Order of two Bloch levels at Γ in a face-centred cubic lattice with space group Fm3̄c

A particle in the infinite continuum has H = −∇² + V, with

V = 3 C₁
C₁ = cos 5x cos 3y cos z − cos 5x cos y cos 3z + cyclic

Lengths are in units of a/2π and energies of (2πħ/a)²/2m, for a cube of side a. Reciprocal vectors G = (h, j, l) have integer entries that are all even or all odd, and |G|² = h² + j² + l².

At Bloch vector k = (0, 0, 0), sector A is even under (x, y, z) → (x, −y, z), and odd under (−x, y, z) and (x + π, −z, −y). Sector B is odd under (−y, −x + π, z), (−x, y, z) and (z, y + π, x). Bound their lowest levels, E_A and E_B, and Δ = E_B − E_A. “+ cyclic” adds the two images, under x → y → z → x, of all the terms before it in its sum.

Bounds and percentage ranges are rounded outwards (lower limits down, upper ones up), and each term in a sum's upper bound is rounded up. Percentages and bounds on Δ come from the printed numbers.

Term by term V ≥ −(3×6) = −18, and subdividing the cell proves V ≥ v = −8.93.

Sector A has symmetrized waves of kinetic energy 3, 8, 11, …, of which 14 are needed.

function | kinetic energy t | mean square
f₁ = sin x cos y cos z | 3 | 1/8
f₂ = sin 4x cos 2y − sin 4x cos 2z | 20 | 1/2
f₃ = sin 2x cos 4y − sin 2x cos 4z | 20 | 1/2
f₄ = sin 2x cos 4y cos 2z − sin 2x cos 2y cos 4z | 24 | 1/4
f₅ = sin 4x cos 4y − sin 4x cos 4z | 32 | 1/2
f₆ = sin 4x cos 4y cos 2z − sin 4x cos 2y cos 4z | 36 | 1/4
f₇ = sin 6x cos 2y − sin 6x cos 2z | 40 | 1/2
f₈ = sin 2x cos 6y − sin 2x cos 6z | 40 | 1/2
f₉ = sin 2x cos 6y cos 2z − sin 2x cos 2y cos 6z | 44 | 1/4
f₁₀ = sin 6x cos 4y − sin 6x cos 4z | 52 | 1/2
f₁₁ = sin 4x cos 6y − sin 4x cos 6z | 52 | 1/2
f₁₂ = sin 6x cos 4y cos 2z − sin 6x cos 2y cos 4z | 56 | 1/4
f₁₃ = sin 4x cos 6y cos 2z − sin 4x cos 2y cos 6z | 56 | 1/4
f₁₄ = sin 2x cos 6y cos 4z − sin 2x cos 4y cos 6z | 56 | 1/4

C₁f₁ = −(1/8) f₂ + (1/8) f₃ + (1/4) f₄ − (1/4) f₅ − (1/4) f₆ + (1/8) f₇ + (1/8) f₈ + (1/4) f₉ + (1/8) f₁₀ − (1/8) f₁₁ + (1/8) f₁₂ − (1/8) f₁₃ + (1/8) f₁₄
Vf₁ = −0.375 f₂ + 0.375 f₃ + 0.75 f₄ − 0.75 f₅ − 0.75 f₆ + 0.375 f₇ + 0.375 f₈ + 0.75 f₉ + 0.375 f₁₀ − 0.375 f₁₁ + 0.375 f₁₂ − 0.375 f₁₃ + 0.375 f₁₄

So f₁ has energy θ = 3, and squared couplings (after normalization) w₂ = 0.375²×4 = 0.5625, w₃ = 0.375²×4 = 0.5625, w₄ = 0.75²×2 = 1.125, w₅ = 0.75²×4 = 2.25, w₆ = 0.75²×2 = 1.125, w₇ = 0.375²×4 = 0.5625, w₈ = 0.375²×4 = 0.5625, w₉ = 0.75²×2 = 1.125, w₁₀ = 0.375²×4 = 0.5625, w₁₁ = 0.375²×4 = 0.5625, w₁₂ = 0.375²×2 = 0.28125, w₁₃ = 0.375²×2 = 0.28125 and w₁₄ = 0.375²×2 = 0.28125. W = V − v is nonnegative with mean 8.93 in f₁, so Cauchy–Schwarz gives W ≥ |Wf₁⟩⟨Wf₁|/⟨f₁, Wf₁⟩ (Aronszajn). This rank-one term lifts the lowest level of −∇² + v from −5.93 to at least E, for any E between that and the next level, −0.93, at which Σ w/(t + v − E) ≤ 8.93²/(E + 5.93) − 8.93. At E = −0.94 the left side is 1.125/12.01 + 1.125/16.01 + 2.25/24.01 + 1.125/28.01 + 1.125/32.01 + 1.125/36.01 + 1.125/44.01 + 0.84375/48.01 ≤ 0.094 + 0.071 + 0.094 + 0.041 + 0.036 + 0.032 + 0.026 + 0.018 = 0.412 and the right is at least 7.05, so E_A ≥ −0.94. V averages 0 in f₅, so f₁ + u f₅ has energy (3 − 6 u + 128 u²)/(1 + 4 u²), and u = 0.026 gives E_A ≤ 2.93.

Sector B starts at t = 3, 11, 19, …, of which two are needed.

function | t | mean square
g₁ = sin x sin y sin z | 3 | 1/8
g₂ = sin 6x sin 4y sin 2z − sin 6x sin 2y sin 4z + cyclic | 56 | 3/4

C₁g₁ = (1/8) g₂
Vg₁ = 0.375 g₂

Here θ = 3, and w₂ = 0.375²×6 = 0.84375. Now W has mean 8.93, and E = 2.06 lies between −5.93 and 2.07. The sum is 0.84375/45.01 ≤ 0.019, against 8.93²/7.99 − 8.93 ≥ 1.05, so E_B ≥ 2.06. V averages 0 in g₂, so g₁ + u g₂ has energy (3 + 4.5 u + 336 u²)/(1 + 6 u²), and u = −0.0071 gives E_B ≤ 2.99.

So far −0.87 ≤ Δ ≤ 3.93, which leaves the order open. Now let P project on a sector's n functions of least kinetic energy, listed above or not. Ritz's upper bound ignores the rest. Schur's lower bound keeps the couplings to them, but lowers V to −8.93 among them. Aronszajn's lowers W = V + 8.93 ≥ 0 to WP(PWP)⁻¹PW, and also bounds the second level, which Temple's inequality needs.

sector | n | Ritz (upper) | Schur | Aronszajn | Temple | (upper − best lower)/splitting | time
A | 1 | 3.00 | −0.94 | −0.94 | no bound | 1252% | 4 ms
A | 4 | 3.00 | 2.50 | 2.52 | 0.57 | 153% | 4 ms
A | 9 | 2.89 | 2.60 | 2.61 | 1.11 | 89% | 6 ms
A | 21 | 2.739 | 2.653 | 2.655 | 2.032 | 27% | 8 ms
A | 47 | 2.6702 | 2.6690 | 2.6690 | 2.6499 | 0.38% | 16 ms
A | 106 | 2.669205 | 2.669165 | 2.669165 | 2.668064 | 0.013% | 50 ms
A | 238 | 2.66916806 | 2.66916799 | 2.66916798 | 2.66916488 | 2.2×10⁻⁵% | 0.2 s
B | 1 | 3.00 | 2.06 | 2.06 | no bound | 299% | 3 ms
B | 3 | 3.000 | 2.980 | 2.980 | 2.893 | 6.4% | 3 ms
B | 7 | 3.000 | 2.980 | 2.980 | 2.893 | 6.4% | 3 ms
B | 17 | 2.983933 | 2.983915 | 2.983915 | 2.983682 | 0.0057% | 3 ms
B | 38 | 2.9839204 | 2.9839166 | 2.9839166 | 2.9838494 | 0.0012% | 6 ms

Hence 0.31474854 ≤ Δ ≤ 0.31475241, and A is lower. Among all the levels at this k (uncertified), E_A is shared by bands 2 to 4 and E_B is band 9.

First-order perturbation theory gives Δ = 0, missing the splitting. Second order gives 3 − 1.125/17 − 1.125/21 − 2.25/29 − 1.125/33 − 1.125/37 − 1.125/41 − 1.125/49 − 0.84375/53 ≈ 2.67185 for A, which is provably too high, by about 0.85% of |Δ|. For B it gives 3 − 0.84375/53 ≈ 2.98408, which is provably too high, by 0.050% to 0.052% of |Δ|.

Against E_B ≈ 2.98392, at n = 7 the Ritz value, 3.00001, is 0.01609 too high and the Schur bound, 2.98067, is 0.00325 too low. The omitted part of the state has mean kinetic energy 56 and mean potential −0.3 (uncertified), where the bound assumes −8.93. Giving every omitted function the least of their kinetic energies, 51, makes the Schur bound 2.97818, which multiplies its error by 1.8. Using the floor −18 instead makes the Schur bound 2.97561, which multiplies its error by 2.6.